A sum of squares for two coupled anharmonic coordinates

(a) A particle in two dimensions has H = −∇² + V with V = 9x⁴ + x²y² + x² + y² (ħ²/2m = 1). E₀ is its lowest energy. Enclose E₀ between a sum of squares and a Gaussian.
(b) As in (a), with V = 9x⁴ + x²y² + 2x² + y².
(c) As in (a), with V = 9x⁴ + x²y² + 9x² + y².

Bounds are rounded outwards (lower ones down, upper ones up). Gaps and percentages come from the rounded numbers as printed.

(a) For any real vector field W, H = ΣAᵢ†Aᵢ + U with Aᵢ = ∂ᵢ + Wᵢ and U = V + div W − |W|². So E₀ ≥ min U.

W = (x, y) has div W = 2 and |W|² = x² + y², so
  U = 9x⁴ + x²y² + 2
and E₀ ≥ 2.

W = (2x, y) has div W = 3 and |W|² = 4x² + y², so
  U = 9x⁴ + x²y² − 3x² + 3
    = 9(x² − 1/6)² + x²y² + 11/4
and E₀ ≥ 11/4 = 2.75.

Upper bound. Let ψ² be Gaussian with variances (α, β) and mean 0, so that its kinetic energy is 1/(4α) + 1/(4β). Here ⟨V⟩ = 27α² + αβ + α + β. With α = 1/6 and β = 1/2, E₀ ≤ (3/2 + 1/2) + (3/4 + 1/12 + 1/6 + 1/2) = 7/2 = 3.5.

So 2.75 ≤ E₀ ≤ 3.50, a gap of 22% of the zero-point energy. Numerically (uncertified) E₀ ≈ 3.454. On the same scale the lower bounds 2.00 and 2.75 miss it by 42% and 20%, and the upper by 1.3%.

(b) W = (x, y) has div W = 2 and |W|² = x² + y², so
  U = 9x⁴ + x²y² + x² + 2
    = 9(x² + 1/18)² + x²y² + 71/36
and E₀ ≥ 71/36 > 1.97.

W = (5x/2, y) has div W = 7/2 and |W|² = 25x²/4 + y², so
  U = 9x⁴ + x²y² − 17x²/4 + 7/2
    = 9(x² − 17/72)² + x²y² + 1727/576
and E₀ ≥ 1727/576 > 2.99.

Upper bound. Here ⟨V⟩ = 27α² + αβ + 2α + β. With α = 1/6 and β = 1/2, E₀ ≤ (3/2 + 1/2) + (3/4 + 1/12 + 1/3 + 1/2) = 11/3 < 3.67.

So 2.99 ≤ E₀ ≤ 3.67, a gap of 19% of the zero-point energy. Numerically (uncertified) E₀ ≈ 3.615. On the same scale the lower bounds 1.97 and 2.99 miss it by 46% and 17%, and the upper by 1.5%.

(c) W = (x, y) has div W = 2 and |W|² = x² + y², so
  U = 9x⁴ + x²y² + 8x² + 2
and E₀ ≥ 2.

W = (7x/2, y) has div W = 9/2 and |W|² = 49x²/4 + y², so
  U = 9x⁴ + x²y² − 13x²/4 + 9/2
    = 9(x² − 13/72)² + x²y² + 2423/576
and E₀ ≥ 2423/576 > 4.20.

Upper bound. Here ⟨V⟩ = 27α² + αβ + 9α + β. With α = 1/8 and β = 1/2, E₀ ≤ (2 + 1/2) + (27/64 + 1/16 + 9/8 + 1/2) = 295/64 < 4.61.

So 4.20 ≤ E₀ ≤ 4.61, a gap of 8.9% of the zero-point energy. Numerically (uncertified) E₀ ≈ 4.595. On the same scale the lower bounds 2.00 and 4.20 miss it by 56% and 8.6%, and the upper by 0.33%.